Casimir bounds for a Heisenberg magnet on two fused pentagons

Site i has spin sᵢ and spin vector Sᵢ (ħ = 1). Enclose the lowest eigenvalue E₀ of
  (a) H = S₁·S₂ + S₁·S₅ + S₁·S₈ + S₂·S₃ + S₃·S₄ + S₄·S₅ + S₅·S₆ + S₆·S₇ + S₇·S₈, with spin 3/2 on sites 1 and 5; 1/2 on sites 2, 3, 4, 6, 7 and 8
  (b) H = S₁·S₂ + S₁·S₅ + S₁·S₈ + S₂·S₃ + S₃·S₄ + S₄·S₅ + S₅·S₆ + S₆·S₇ + S₇·S₈, with all spins 1/2

Bounds are rounded outwards (lower ones down, upper ones up). Percentages come from the rounded numbers as printed.

(a) Giving each term its own lowest eigenvalue, E₀ ≥ −47/4. Larger blocks can do better, and the addition of angular momenta solves some of them.

If the spins of two groups of sites add up to p ≥ q, the scalar product of their spin vectors is at least −q(p + 1). Allowing stars (a site with some of its neighbours), write H as the sum of the left sides in
  (1/2)S₁·(S₂ + S₅ + S₈) ≥ −(1/2)·(3/2)·(7/2) = −21/8
  (1/2)S₂·(S₁ + S₃) ≥ −(1/2)·(1/2)·3 = −3/4
  (1/2)S₃·(S₂ + S₄) ≥ −(1/2)·(1/2)·2 = −1/2
  (1/2)S₄·(S₃ + S₅) ≥ −3/4
  (1/2)S₅·(S₁ + S₄ + S₆) ≥ −21/8
  (1/2)S₆·(S₅ + S₇) ≥ −3/4
  (1/2)S₇·(S₆ + S₈) ≥ −1/2
  (1/2)S₈·(S₁ + S₇) ≥ −3/4
The shared terms add up: 1/2 + 1/2 = 1 for S₁·S₂, S₁·S₅, S₁·S₈, S₂·S₃, S₃·S₄, S₄·S₅, S₅·S₆, S₆·S₇, S₇·S₈. So E₀ ≥ −37/4 = −9.25.

For an upper bound, take the state with
  S₂ + S₅ + S₈ (spin 5/2) and S₁ + S₄ + S₆ (spin 5/2) coupled to spin 0, with scalar product −35/4
  S₃ᶻ = S₇ᶻ = 1/2
In a group of sites at its largest spin p, Sᵢ acts as sᵢ/p times the group's spin, and an inner bond gives sᵢsⱼ. A bond between separate factors of the state gives ⟨Sᵢᶻ⟩⟨Sⱼᶻ⟩. This gives ⟨H⟩ = −21/20 − 63/20 − 21/20 − 21/20 − 21/20 = −7.35.

Hence −9.25 ≤ E₀ ≤ −7.35, a gap of 26% of the trial energy's depth below the spectrum's mean (at 0). Numerically (uncertified) E₀ ≈ −7.8222, so the lower bound has 75% of the slack.

(b) Term by term, E₀ ≥ −27/4.

Allowing stars, write H as the sum of the left sides in
  (1/2)S₁·(S₂ + S₅ + S₈) ≥ −(1/2)·(1/2)·(5/2) = −5/8
  (1/2)S₂·(S₁ + S₃) ≥ −1/2
  (1/2)S₃·(S₂ + S₄) ≥ −1/2
  (1/2)S₄·(S₃ + S₅) ≥ −1/2
  (1/2)S₅·(S₁ + S₄ + S₆) ≥ −5/8
  (1/2)S₆·(S₅ + S₇) ≥ −1/2
  (1/2)S₇·(S₆ + S₈) ≥ −1/2
  (1/2)S₈·(S₁ + S₇) ≥ −1/2
Here 1/2 + 1/2 = 1 for S₁·S₂, S₁·S₅, S₁·S₈, S₂·S₃, S₃·S₄, S₄·S₅, S₅·S₆, S₆·S₇, S₇·S₈. So E₀ ≥ −17/4 = −4.25.

For an upper bound, take −2a + 2b + c + d, where a = (1,2)(3,4)(5,6)(7,8), b = (1,8)(2,3)(4,5)(6,7), c = (1,2)(3,6)(4,5)(7,8), d = (1,8)(2,7)(3,4)(5,6) are products of singlets (↑↓ − ↓↑)/√2. Between two of them, Sᵢ·Sⱼ is −3/4 or 3/4 times the overlap if their bonds link i to j in an odd or even number of steps, and otherwise 0. So
  ⟨a|H|a⟩ = (3/4)(−1 − 1 − 1 − 1) = −3
  ⟨a|b⟩ = −1/8, ⟨a|H|b⟩ = (−3/32)(−1 + 1 − 1 − 1 − 1 − 1 − 1 − 1 − 1) = 21/32
  ⟨a|c⟩ = −1/2, ⟨a|H|c⟩ = (−3/8)(−1 − 1 − 1 − 1 − 1) = 15/8
  ⟨a|d⟩ = −1/2, ⟨a|H|d⟩ = (−3/8)(−1 − 1 − 1 − 1 − 1) = 15/8
  ⟨b|H|b⟩ = (3/4)(−1 − 1 − 1 − 1) = −3
  ⟨b|c⟩ = 1/4, ⟨b|H|c⟩ = (3/16)(−1 − 1 − 1 − 1 − 1 − 1) = −9/8
  ⟨b|d⟩ = 1/4, ⟨b|H|d⟩ = (3/16)(−1 − 1 − 1 − 1 − 1 − 1) = −9/8
  ⟨c|H|c⟩ = (3/4)(−1 − 1 − 1) = −9/4
  ⟨c|d⟩ = 1/4, ⟨c|H|d⟩ = (3/16)(−1 − 1 − 1 − 1 − 1 − 1) = −9/8
  ⟨d|H|d⟩ = (3/4)(−1 − 1 − 1) = −9/4
and ⟨H⟩ = [4·(−3) − 8·(21/32) − 4·(15/8) − 4·(15/8) + 4·(−3) + 4·(−9/8) + 4·(−9/8) − 9/4 + 2·(−9/8) − 9/4]/[4 − 8·(−1/8) − 4·(−1/2) − 4·(−1/2) + 4 + 4·(1/4) + 4·(1/4) + 1 + 2·(1/4) + 1] = −24/7 ≤ −3.4285.

Hence −4.25 ≤ E₀ ≤ −3.4285, a gap of 24% of the trial energy's depth below the spectrum's mean (at 0). Numerically E₀ ≈ −3.5483, so the lower bound has 85% of the slack.